A wire with three sharp bends

A hard-walled strip of width 1 has mitred corners. Its centre line comes from infinity, turns 135° left at A, runs 4.5, turns 120° right at B, runs 3.5, turns 135° left at C, and goes on for ever. Bound the eigenvalues λₙ of −∇² below the continuum's edge π².

Bounds are rounded outwards (lower ones down, upper ones up), and the sector's radius is rounded down. Gaps and binding energies come from the printed numbers.

A 45° sector of radius 2.613 fits into the outer corner at A, out to the inner corner. The first zero of J₄ is below 7.589, so λ₁ ≤ (7.589/2.613)² ≤ 8.436, which is already below the edge.

Let the two leads start 1/4 beyond the first and last inner corners. Cut each lead off. A hard wall at the cut raises the levels. A Robin wall with the coefficient κ = √(t − ε), where t is that lead's threshold, can only lower any level that lies below the energy ε. With ε at the edge, finite elements (Lehmann–Goerisch from below, Ritz from above) bracket the count:

lead kept, in widths | Robin levels ≥ | hard levels ≤ | count | time
0 | 6.665, 6.668, 7.931, 10.89 | 7.353, 7.367, 7.951, 10.95 | 3 | 0.5 s
1/2 | 6.912, 6.917, 7.934, 10.86 | 7.037, 7.043, 7.940, 10.93 | 3 | 0.4 s
3/2 | 6.967, 6.973, 7.935, 10.40 | 6.976, 6.982, 7.938, 10.90 | 3 | 0.5 s

Putting ε at each level gives the lower bounds below, and trial tails that decay at the rate κ give the upper ones. Binding is the edge minus the upper bound.

n | κ | lower | upper | binding/edge | gap/binding
1 | 1.701 | 6.9696 | 6.9727 | 29.4% | 0.11%
2 | 1.7 | 6.9752 | 6.9783 | 29.3% | 0.11%
3 | 1.389 | 7.93691 | 7.93716 | 19.6% | 0.013%

So exactly three levels lie below the edge. By the same method, a lone bend has its lowest level in [7.9131, 7.9186] at 120° and [6.9769, 6.9784] at 135°. So by the upper bounds λ₁ binds 1.00 times as strongly as the sharpest bend alone. The table gives the trial probabilities (uncertified).

n | AB | BC | both ends
1 | 2.7% | 47.9% | 49.4%
2 | 47.6% | 2.4% | 50.0%
3 | 50.2% | 48.8% | 1.0%